Inner projections for two electrons on a 3-sphere, with screened Coulomb repulsion

Two electrons on the surface of a 3-sphere in ℝ⁴ have H = −½(∇₁² + ∇₂²) + V, with V = 10/(r + r³) along the chord r, for unit radius. E is the lowest level of symmetry ¹Fᵉ, whose states are functions of r times (ζ₁z₂ − ζ₂z₁)(ζ₁² − ζ₂²), with ζ = x + iy.

Bounds are rounded outwards (lower ones down, upper ones up). Gaps come from the printed numbers.

Write the state as f(r) times the free state with orbital momenta 1 and 3. On f, H = 9 + K + V, and means ⟨…⟩ have the weight r⁶(4 − r²)^(5/2) on [0, 2]. Here Krᵏ = ¼k(k + 12) rᵏ − k(k + 5) rᵏ⁻², so Kr = −6/r + (13/4)r and Kr² = −14 + 7r². Its levels are 0, 7, 16, … ⟨Krᵏ⟩ = 0 and ⟨r⟩ = μ = (65536/15015)/π ≈ 1.389328 give ⟨r⁻¹⟩ = (13/24)μ, ⟨r²⟩ = 2, ⟨r³⟩ = (32/15)μ, ⟨r⁴⟩ = 9/2, ⟨r⁵⟩ = (256/51)μ, ⟨r⁶⟩ = 11 and ⟨r⁷⟩ = (4096/323)μ.

Schwarz's inequality gives V ≥ |g⟩⟨g|/⟨g²/V⟩ for any g. Choosing g = (K − ε)f makes this weaker repulsion solvable: it lifts as many of K's levels above ε as the quadratic form G = ⟨fg⟩ + ⟨g²/V⟩ has negative directions. Try f = 1 + (5/3)r, with Kf = −10/r + (65/12)r and 1/V = (r + r³)/10:
⟨f²⟩ = ⟨1 + (10/3)r + (25/9)r²⟩ = 1 + (10/3)μ + 50/9 = 59/9 + (10/3)μ
⟨f Kf⟩ = ⟨−10/r − 50/3 + (65/12)r + (325/36)r²⟩ = −(65/12)μ − 50/3 + (65/12)μ + 325/18 = 25/18
⟨(r + r³)f²⟩ = ⟨r + (10/3)r² + (34/9)r³ + (10/3)r⁴ + (25/9)r⁵⟩ = μ + 20/3 + (1088/135)μ + 15 + (6400/459)μ = 65/3 + (17597/765)μ
⟨(r + r³)f Kf⟩ = ⟨−10 − (50/3)r − (55/12)r² − (275/36)r³ + (65/12)r⁴ + (325/36)r⁵⟩ = 125/24 + (210/17)μ
⟨(r + r³)(Kf)²⟩ = ⟨100/r − (25/3)r − (11375/144)r³ + (4225/144)r⁵⟩ = (325/6)μ − (25/3)μ − (4550/27)μ + (67600/459)μ = (7525/306)μ.
So G ≈ 4.8055 − 15.661ε + 5.3625ε², negative from 0.348 to 2.572. Hence E − 9 ≥ 2.572.

At ε = 2.586, one level must be lifted:
f = 1 + 5.3r + 0.055r²
g = −31.8/r − 3.356 + 3.5192r + 0.24277r²
⟨fg⟩ ≈ ⟨−31.8/r − 171.896 − 16.0166r + 18.71r² + 1.48024r³ + 0.0133524r⁴⟩ ≈ −176.212
⟨g²/V⟩ ≈ ⟨101.124/r + 21.3442 + 79.8682r + 17.4381r² − 20.1803r³ − 3.73523r⁴ + 1.08142r⁵ + 0.170871r⁶ + 0.00589373r⁷⟩ ≈ 176.189.
G ≈ −0.023 < 0, so E − 9 ≥ 2.586. Bazley's projection on 1, 2, 4, 8 and 16 of K's eigenfunctions gives 2.297, 2.561, 2.58572, 2.586511 and 2.58653119.

Building f from the first n of 1, r, r², …, with Rayleigh–Ritz in the same, encloses E − 9. Gaps are relative to V's shift of this level, about 2.59.
n | lower | upper | gap | time
2 | 2.58629 | 2.58662 | 0.013% | 40 ms
3 | 2.58631 | 2.58659 | 0.011% | 10 ms
4 | 2.586509 | 2.586535 | 0.0010% | 10 ms
6 | 2.586531712 | 2.586531751 | 1.5×10⁻⁶% | 20 ms
So 11.586531712 ≤ E ≤ 11.586531751.